32 particles with the Coulomb repulsion 1/r in a periodic 3D cell

32 identical classical particles lie in a periodic cell of volume 32, which is the primitive cell of a bcc lattice. They and their images interact by v(r) = 1/r, in a uniform neutralizing background. Enclose e₀, the least value of the energy per particle e.

Bounds are rounded outwards (lower ones down, upper ones up) after allowing for numerical error, which can move even a round value. Gaps come from the printed bounds.

The edges are 3.464, 3.464, 3.464, and the wave exp(2πik·x) with indices (n₁ n₂ n₃) has k² = q/8, where q = n₁² + n₂² + n₃² + n₁n₂ + n₁n₃ + n₂n₃. Take Ewald's split v = s + w with s = erfc(√π r)/r, and let a hat denote the Fourier transform. Then e = b + ½ Σ s(r) + ½ Σ m ŵ(k). The first sum is over a particle's partners and images, averaged over particles, and the second over k ≠ 0, with m = |Σ exp(2πik·x)|²/1024. The constant is b = [−ŝ(0) − w(0)]/2 = −1.5. Both sums are nonnegative, so e₀ ≥ −1.5001.

A Bravais lattice fits if its reciprocal basis has integer indices with determinant ±32. The best found are:
basis | q | first three r (partners) | ½ Σ s | ½ Σ m ŵ | e, at most
(2 −2 2) (3 1 −1) (2 0 −4) | 8, 10, 12 | 1 (2), 1.118 (4), 1.146 (4) | 0.02953 | 0.03288 | −1.4375
(2 2 −2) (3 −1 −3) (2 −3 2) | 8, 10, 9 | 1 (2), 1.031 (2), 1.125 (2) | 0.0314 | 0.0347 | −1.4339
(2 −2 2) (1 −1 −3) (1 3 −3) | 8, 10, 10 | 1 (4), 1.225 (8), 1.414 (4) | 0.03194 | 0.03447 | −1.4335
(2 −2 −2) (2 2 −2) (2 0 2) | 8, 8, 12 | 1 (2), 1.118 (8), 1.414 (4) | 0.03093 | 0.03574 | −1.4333
The best of 304 numerical descents is lower by 0.0033. A particle's nearest partners average 1.5 at 1.00, 6 at 1.12 and 6 at 1.22, and its verified energy gives e₀ ≤ −1.4408.

Following Delsarte and Yudin, move a function g(x) = Σ g_k cos(2πk·x)/32 from the first sum to the second. Both stay nonnegative if g lies below s summed over images and g_k ≥ −ŵ(k), and the bound rises by [g₀ − g(0)]/2. Linear programs find g, and Taylor bounds on boxes prove the inequality. Gaps are relative to the 0.0592 between b and the upper bound. Unused waves have g_k = 0, so their ½ Σ m ŵ is dropped, which is listed for the best trial on the same scale. The relaxed (dual) optimum can give an unused wave an impossible m ≤ −0.002, and the first with k² < 5.5 is named.
q up to | waves | lower bound | gap | dropped | violated | seconds
2 | 18 | −1.4973 | 95% | 53% | m(2 0 −1) = −0.26 | 0.09
5 | 78 | −1.4801 | 66% | 53% | m(3 −1 −1) = −0.38 | 0.1
9 | 176 | −1.4755 | 59% | 35% | m(4 1 −2) = −0.0042 | 0.2
19 | 530 | −1.4458 | 8.4% | under 0.1% | m(5 0 −1) = −0.11 | 0.5
29 | 958 | −1.4452 | 7.4% | under 0.1% | m(5 3 −4) = −0.0020 | 1.8
39 | 1480 | −1.4452 | 7.4% | under 0.1% | m(7 1 −4) = −0.040 | 3.5
So −1.4452 ≤ e₀ ≤ −1.4408.

Some waves of the best certificate, with m averaged over those related by symmetry (uncertified; 0 means zero within the solvers' tolerance):
indices | number | q | k | ŵ | ŵ + g_k | m, relaxed | m, trial
(1 0 0) | 12 | 1 | 0.354 | 1.72 | 1.73 | 0 | 0
(1 1 −1) | 6 | 2 | 0.500 | 0.581 | 0.575 | 0 | 0
(2 0 −1) | 24 | 3 | 0.612 | 0.261 | 0.247 | 0 | 0
(2 0 0) | 12 | 4 | 0.707 | 0.132 | 0.114 | 0 | 0
(2 1 −1) | 24 | 5 | 0.791 | 0.0715 | 0.0512 | 0 | 0
(3 −1 −1) | 8 | 6 | 0.866 | 0.0402 | 0.0221 | 0 | 0
(3 0 −1) | 48 | 7 | 0.935 | 0.0233 | 0.00866 | 0 | 0
(2 2 −2) | 6 | 8 | 1.000 | 0.0138 | 0.00055 | 0 | 0.25
(3 0 0) | 12 | 9 | 1.061 | 0.00826 | 0 | 0.057 | 0
(3 1 −2) | 24 | 9 | 1.061 | 0.00826 | 0 | 0.052 | 0
(3 1 −1) | 24 | 10 | 1.118 | 0.00502 | 0 | 0.25 | 0.25
(4 −1 −1) | 24 | 11 | 1.173 | 0.00308 | 0 | 0.070 | 0
(4 0 −2) | 24 | 12 | 1.225 | 0.00191 | 0 | 0.13 | 0.25
(3 2 −2) | 24 | 13 | 1.275 | 0.00119 | 0 | 0.016 | 0
(4 0 −1) | 48 | 13 | 1.275 | 0.00119 | 0.00013 | 0 | 0
Over all waves, and from unrounded values, the trial's ½ Σ (ŵ + g_k) m is 10% of the gap, with 10% from (2 2 −2), and its pairs' s − g is the rest.

The infinite bcc crystal has e = −1.4442. That lies within the enclosure, so no frustration is proved.